Three-index conditions on a few orbitals: ArF⁺, (10e, 10o)

The bond length is set to 1.65 Å. H is the Coulomb Hamiltonian of 10 electrons in the 10 natural orbitals of a ¹A₁ CASSCF/def2-TZVP solution, with 8 inner orbitals (6 a₁, 1 b₁, 1 b₂) kept full. This finite model is defined by its integrals in double precision, and its lower bounds say nothing about the continuum.

Orbitals (C2v labels; main atomic weights; outer means beyond the valence shells):
1 (b₁), 2 (b₂): Ar 3pπ
3 (b₁), 4 (b₂): F 2pπ
5 (a₁): σ; F 2p 49%, Ar 3p 47%
6 (a₁): σ*; F 2p 46%, Ar 3p 44%
7 (b₁), 8 (b₂): outer F pπ
9 (a₁), 10 (a₂): outer F dδ

The determinant Φ with occupations |2222200000⟩ lies at −625.6585 hartree. E is H's lowest singlet eigenvalue, in millihartree (mEh) from there, and −E will be called the correlation energy. On which orbitals must T1 and T2′ be imposed to mend the DQG lower bound?

Energy bounds are rounded outwards (lower ones down, upper ones up). The gaps and percentages that follow come from the printed numbers.

⟨H⟩ is linear in the one- and two-electron density matrices (the moments), so its minimum under conditions that every state obeys is a lower bound, here certified in interval arithmetic. The minimizing moments are called the optimum. With annihilators a, occupations n = a†a and their total N, ⟨B†B⟩ ≥ 0 for any linear combination B of monomials aa (D), a†a† (Q) or a†a (G). For aaa (T1) or a†aa (T2), the three-electron terms cancel in ⟨B†B + BB†⟩ ≥ 0. T2′ is ⟨B†B + CC†⟩ ≥ 0, where C is of type a†aa and B adds single annihilators to it. The moments are spin-invariant, and obey the sum rules ⟨X(N − 10)⟩ = ⟨XS_z⟩ = 0 for X = 1 or a†a.

Full CI (4,956 ¹A₁ functions) gives a state Ψ with the leading weights |2222200000⟩ 0.943, |2222020000⟩ 0.033, |2212111000⟩ 0.0044, |2221110100⟩ 0.0044, |2211201100⟩ 0.0036, |2202202000⟩ 0.0020 and occupations 1.999, 1.999, 1.982, 1.982, 1.922, 0.083, 0.014, 0.014, 0.003, 0.003. Ψ proves E ≤ −139.423 and is numerically exact, so a lower bound's gap to that is its own slack. DQG gives E ≥ −148.76 in 0.4 s, a gap of 9.337 mEh, or 6.7% of the correlation energy.

Restricted to k orbitals, T1 and T2′ are matrices with one row for each operator, or k(2k² − k + 1) spin-adapted rows. The DQG optimum, with (uncertified) occupations 1.998, 1.998, 1.980, 1.980, 1.918, 0.090, 0.015, 0.015, 0.004, 0.004, violates them by over 10⁻⁵ on 11 of the 45 pairs, 79 of the 120 triples and 192 of the 210 quadruples of orbitals. An eigenvalue is the least value of a condition's mean square over B with coefficients of norm 1. Each line below adds the conditions on one of the most violated sets to DQG, or on all sets of a size at once, as separate matrices.
orbitals | rows | lowest eigenvalue | E ≥ | DQG gap closed
{5,9} | 14 | −0.00049 | −148.76 | 0%
{5,10} | 14 | −0.00049 | −148.76 | 0%
{3,5,6} | 48 | −0.0013 | −148.72 | 0.4%
{4,5,6} | 48 | −0.0013 | −148.72 | 0.4%
{5,6,9} | 48 | −0.00074 | −148.76 | 0%
{3,5,6,7} | 116 | −0.0029 | −148.24 | 5.6%
{4,5,6,8} | 116 | −0.0029 | −148.24 | 5.6%
{3,4,5,6} | 116 | −0.0017 | −148.63 | 1.4%
{1,3,5,6} | 116 | −0.0014 | −148.69 | 0.7%
all pairs | 630 | – | −148.62 | 1.5%
all triples | 5760 | – | −148.05 | 7.6%

Now grow the best of those quadruples, 4 [F 2pπ], 5 [σ], 6 [σ*] and 8 [outer F pπ], by adding each time the orbital that exposes the lowest eigenvalue. The DQG optimum violates T1 on the set. For B = a₈↑a₆↑a₅↑ (braces are anticommutators), {B†, B} = n₅↑n₆↑n₈↑ + (1−n₅↑)(1−n₆↑)(1−n₈↑) = 1 − n₅↑ − n₆↑ − n₈↑ + n₅↑n₆↑ + n₅↑n₈↑ + n₆↑n₈↑ has the mean 0.0001 in Ψ, but −0.0003 in that optimum.
The DQG optimum violates T2′ on the set. Take B₁ = a†₅↓a₈↑a₆↑, B₂ = a†₆↓a₈↑a₅↑ and B₃ = a†₅↓a₅↑a₄↑.
rounded mean of | Ψ | DQG
{B₁†, B₁} = (1−n₅↓)n₆↑n₈↑ + n₅↓(1−n₆↑)(1−n₈↑) = n₅↓ − n₅↓n₆↑ − n₅↓n₈↑ + n₆↑n₈↑ | 0.9501 | 0.9497
{B₂†, B₂} = n₅↑(1−n₆↓)n₈↑ + (1−n₅↑)n₆↓(1−n₈↑) | 0.0378 | 0.0370
{B₃†, B₃} = n₄↑n₅↑(1−n₅↓) + (1−n₄↑)(1−n₅↑)n₅↓ | 0.0043 | 0.0034
{B₁†, B₂} = −[n₈↑ + (1−n₈↑)]a†₆↑a†₆↓a₅↓a₅↑ = −a†₆↑a†₆↓a₅↓a₅↑ | 0.1799 | 0.1852
{B₁†, B₃} = [(1−n₅↓) + n₅↓]a†₆↑a†₈↑a₅↑a₄↑ = a†₆↑a†₈↑a₅↑a₄↑ | −0.0304 | −0.0295
{B₂†, B₃} = −[n₅↑ + (1−n₅↑)]a†₅↓a†₈↑a₆↓a₄↑ = −a†₅↓a†₈↑a₆↓a₄↑ | −0.0088 | −0.0089
For B = B₁ − 5B₂ − 4B₃, the last column gives ⟨B†B + BB†⟩ = 0.9497 + 25×0.0370 + 16×0.0034 − 10×0.1852 + 8×0.0295 − 40×0.0089 = −0.0429, against 0.0561 in Ψ. With 116 rows on {4,5,6,8} (0.3 s), E ≥ −148.24: 5.6% of the DQG gap is closed.

Adding orbital 1, 2, 3, 7, 9 or 10 would expose an eigenvalue of −0.00020, −0.00094, −0.0015, −0.00048, −0.00085 or −0.00072, so 3 [F 2pπ] is next. The previous optimum violates T2′ on the enlarged set. Take B₁ = a†₅↓a₆↑a₃↓, B₂ = a†₃↓a₆↓a₅↑ and B₃ = a†₃↑a₆↑a₅↑, with {B₁†, B₂} = 0.
rounded mean of | Ψ | optimum
{B₁†, B₁} = n₃↓(1−n₅↓)n₆↑ + (1−n₃↓)n₅↓(1−n₆↑) = n₅↓ − n₃↓n₅↓ + n₃↓n₆↑ − n₅↓n₆↑ | 0.03915 | 0.03770
{B₂†, B₂} = (1−n₃↓)n₅↑n₆↓ + n₃↓(1−n₅↑)(1−n₆↓) | 0.00545 | 0.00469
{B₃†, B₃} = (1−n₃↑)n₅↑n₆↑ + n₃↑(1−n₅↑)(1−n₆↑) | 0.00146 | 0.00156
{B₁†, B₃} = [n₆↑ + (1−n₆↑)]a†₃↑a†₃↓a₅↓a₅↑ = a†₃↑a†₃↓a₅↓a₅↑ | 0.00637 | 0.00707
{B₂†, B₃} = −[n₅↑ + (1−n₅↑)]a†₃↑a†₆↓a₆↑a₃↓ = −a†₃↑a†₆↓a₆↑a₃↓ | −0.00036 | −0.00167
For B = B₁ − 2B₂ − 5B₃, the last column gives ⟨B†B + BB†⟩ = 0.03770 + 4×0.00469 + 25×0.00156 − 10×0.00707 − 20×0.00167 = −0.00864, against 0.02655 in Ψ. With 230 rows on {3,4,5,6,8} (0.4 s), E ≥ −148.17: 6.3% of the DQG gap is closed.

Adding orbital 1, 2, 7, 9 or 10 would expose an eigenvalue of −0.00054, −0.00094, −0.0024, −0.0010 or −0.00083, so 7 [outer F pπ] is next. The previous optimum violates T1 on the enlarged set. For B = a₇↑a₄↓a₃↑, {B†, B} = n₃↑n₄↓n₇↑ + (1−n₃↑)(1−n₄↓)(1−n₇↑) = 1 − n₃↑ − n₄↓ − n₇↑ + n₃↑n₄↓ + n₃↑n₇↑ + n₄↓n₇↑ has the mean 0.0006 in Ψ, but −0.0004 in that optimum.
The previous optimum violates T2′ on the enlarged set. For B = a†₈↓a₇↑a₃↑, {B†, B} = n₃↑n₇↑(1−n₈↓) + (1−n₃↑)(1−n₇↑)n₈↓ = n₈↓ + n₃↑n₇↑ − n₃↑n₈↓ − n₇↑n₈↓ has the mean 0.0003 in Ψ, but −0.0004 in that optimum. With 402 rows on {3,4,5,6,7,8} (0.5 s), E ≥ −146.94: 19% of the DQG gap is closed.

Adding orbital 1, 2, 9 or 10 would expose an eigenvalue of −0.0018, −0.0018, −0.0012 or −0.0012, so 1 [Ar 3pπ] is next. The previous optimum violates T1 on the enlarged set. For B = a₇↑a₃↑a₁↑, {B†, B} = n₁↑n₃↑n₇↑ + (1−n₁↑)(1−n₃↑)(1−n₇↑) = 1 − n₁↑ − n₃↑ − n₇↑ + n₁↑n₃↑ + n₁↑n₇↑ + n₃↑n₇↑ has the mean 0.0002 in Ψ, but −0.0003 in that optimum.
The previous optimum violates T2′ on the enlarged set. Take B₁ = a†₈↑a₃↑a₁↑ and B₂ = a†₄↑a₇↑a₁↑.
rounded mean of | Ψ | optimum
{B₁†, B₁} = n₁↑n₃↑(1−n₈↑) + (1−n₁↑)(1−n₃↑)n₈↑ = n₈↑ + n₁↑n₃↑ − n₁↑n₈↑ − n₃↑n₈↑ | 0.9846 | 0.9839
{B₂†, B₂} = n₁↑(1−n₄↑)n₇↑ + (1−n₁↑)n₄↑(1−n₇↑) | 0.0012 | 0.0002
{B₁†, B₂} = −[n₁↑ + (1−n₁↑)]a†₃↑a†₄↑a₈↑a₇↑ = −a†₃↑a†₄↑a₈↑a₇↑ | 0.0278 | 0.0274
In the last column the cross term's size exceeds the Cauchy–Schwarz limit √(0.9839×0.0002) = 0.0140. For B = B₁ − 24B₂, ⟨B†B + BB†⟩ = 0.9839 + 576×0.0002 − 48×0.0274 = −0.2161, against 0.3414 in Ψ. With 644 rows on {1,3,4,5,6,7,8} (1 s), E ≥ −145.60: 34% of the DQG gap is closed.

Adding orbital 2, 9 or 10 would expose an eigenvalue of −0.0024, −0.0012 or −0.0011, so 2 [Ar 3pπ] is next. With 968 rows on {1,2,3,4,5,6,7,8} (1.9 s), E ≥ −143.01: 62% of the DQG gap is closed.

Adding orbital 9 or 10 would expose an eigenvalue of −0.00053 or −0.00053, so 9 [outer F dδ] is next. With 1,386 rows on {1,2,3,4,5,6,7,8,9} (3.7 s), E ≥ −142.25: 70% of the DQG gap is closed.

Orbital 10 [outer F dδ] comes last. With 1,910 rows on {1,2,3,4,5,6,7,8,9,10} (8.1 s), E ≥ −139.694: 97% of the DQG gap is closed, and 0.271 mEh (0.19% of the correlation energy) is left.

So 8 of the 10 orbitals, with 51% of the rows, bring 63% of what all 10 gain.